Casimir inequalities for a spin-½ Heisenberg strip with five sites, one pentagon and one pendant spin per cell

Each cell n ∈ ℤ has spins aₙ, bₙ, cₙ, dₙ and fₙ of length ½ (ħ = 1), and

H = Σₙ [aₙ·bₙ + aₙ·cₙ + cₙ·aₙ₊₁ + bₙ·dₙ + dₙ·fₙ + dₙ·aₙ₊₁].

Bound the ground-state energy per cell, e, in exact rationals by adding angular momenta.

Bounds and percentage ranges are rounded outwards (lower ends down, upper ends up), but a fraction's decimal after ≈ is rounded to the nearest. The gap and percentages come from the printed bounds.

Averaged over n, let x = ⟨aₙ·bₙ⟩, y = ⟨aₙ·cₙ⟩, z = ⟨cₙ·aₙ₊₁⟩, u = ⟨bₙ·dₙ⟩, v = ⟨dₙ·fₙ⟩ and w = ⟨dₙ·aₙ₊₁⟩, so that e = x + y + z + u + v + w. A block here is two groups of spins, with one coupling inside each and one between them. The pairs in a group of total length A add up to [A(A + 1) − Σs(s + 1)]/2, and groups of lengths A ≥ B have a scalar product in [−B(A + 1), AB]. A block's lowest level is a linear inequality on the means, and a linear program combines these.

Single bonds give x ≥ −3/4, y ≥ −3/4, z ≥ −3/4, u ≥ −3/4, v ≥ −3/4 and w ≥ −3/4, so e ≥ −3/4 − 3/4 − 3/4 − 3/4 − 3/4 − 3/4 = −9/2 = −4.5.

Blocks of three spins:
- a₂·(c₁ + b₂) ≥ −½×(1 + 1), so x + z ≥ −1 (the last optimum had −3/2).
- a₂·(d₁ + c₂) ≥ −½×(1 + 1), so y + w ≥ −1 (was −3/2).
- d₁·(b₁ + f₁) ≥ −½×(1 + 1), so u + v ≥ −1 (was −3/2).
Then e = (x + z) + (y + w) + (u + v) ≥ −1 − 1 − 1 = −3. An optimal point is x = −1/2, y = −1/2, z = −1/2, u = −1/2, v = −1/2, w = −1/2.

Blocks of four spins:
- a₂·(c₁ + b₂ + c₂) ≥ −½×(3/2 + 1), so x + y + z ≥ −5/4 (was −3/2).
- d₁·(b₁ + f₁ + a₂) ≥ −½×(3/2 + 1), so u + v + w ≥ −5/4 (was −3/2).
Then e = (x + y + z) + (u + v + w) ≥ −5/4 − 5/4 = −5/2 = −2.5. An optimal point is x = −1/4, y = −3/4, z = −1/4, u = −3/4, v = −1/4, w = −1/4. Such blocks of five or six gain nothing in x, y, z, u, v and w alone.

All two-group blocks of up to six among seven consecutive spins (ordered a₁, b₁, c₁, d₁, f₁, a₂, …), with 30 unknowns, give e ≥ −2.3535 from 17 inequalities, a separate certificate that is not printed.

From above, take products of blocks in which two groups at full length are coupled to their least total spin. The projection theorem gives the moments, and a bond between blocks has their product. Periods of 1 and 2 cells were searched.
- Single spins, repeated every cell: point a₁, d₁ up and b₁, c₁, f₁ down. Then x = −1/4, y = −1/4, z = −1/4, u = −1/4, v = −1/4 and w = 1/4, so e ≤ −1.
- Pairs, repeated every cell: couple d₁ with f₁ to a singlet, so that ⟨d₁·f₁⟩ = −3/4; point a₁ up and b₁, c₁ down. Then x = −1/4, y = −1/4, z = −1/4, u = 0, v = −3/4 and w = 0, so e ≤ −3/2 = −1.5.
- Up to five spins, repeated every cell: couple b₁ + c₁ (spin 1) with a₁ to total spin ½, pointing up, so that, for example, ⟨a₁·b₁⟩ = −1/2, ⟨bᶻ₁⟩ = 1/3 and ⟨aᶻ₁⟩ = −1/6; couple d₁ with f₁ to a singlet, so that ⟨d₁·f₁⟩ = −3/4. Then x = −1/2, y = −1/2, z = −1/18, u = 0, v = −3/4 and w = 0, so e ≤ −65/36 ≈ −1.8056.

Numerically, locally translation-invariant density matrices on 11 spins certify e ≥ −2.152 (0.9 s for the best cluster tried), and a matrix-product state of bond dimension 32 certifies e ≤ −2.138 (0.8 s). The gap between the rational bounds −2.3535 (from all two-group blocks) and −65/36 is 0.548, about 26% of |e| ≈ 2.138. By the numerical bounds, the rational lower bound's own error is 36 to 40% of that gap.

The matrix-product state has x = −0.402, y = −0.348, z = −0.352, u = −0.297, v = −0.617 and w = −0.123 (uncertified). Its excess over −5/2 is the sum of each inequality's slack times its multiplier:

inequality | slack | multiplier | product
x + y + z ≥ −5/4 | 0.148 | 1 | 0.148
u + v + w ≥ −5/4 | 0.213 | 1 | 0.213

These products, from the rounded means, add up to 0.361.

With coupling J on the w bonds, e = x + y + z + u + v + Jw. Keep to coupled pairs. Other blocks then matter too:
- a₂·(c₁ + d₁ + b₂ + c₂) ≥ −½×(2 + 1), so x + y + z + w ≥ −3/2.
- a₂·(c₁ + d₁) ≥ −½×(1 + 1), so z + w ≥ −1.
- a₂·(d₁ + b₂) ≥ −½×(1 + 1), so x + w ≥ −1.

J | optimal x, y, z, u, v, w | e ≥
0 to 2 | −3/4, −1/4, −1/4, −1/4, −3/4, −1/4 | −9/4 − (1/4)J
2 to 4 | −1/4, −1/4, −1/4, −1/4, −1/4, −3/4 | −5/4 − (3/4)J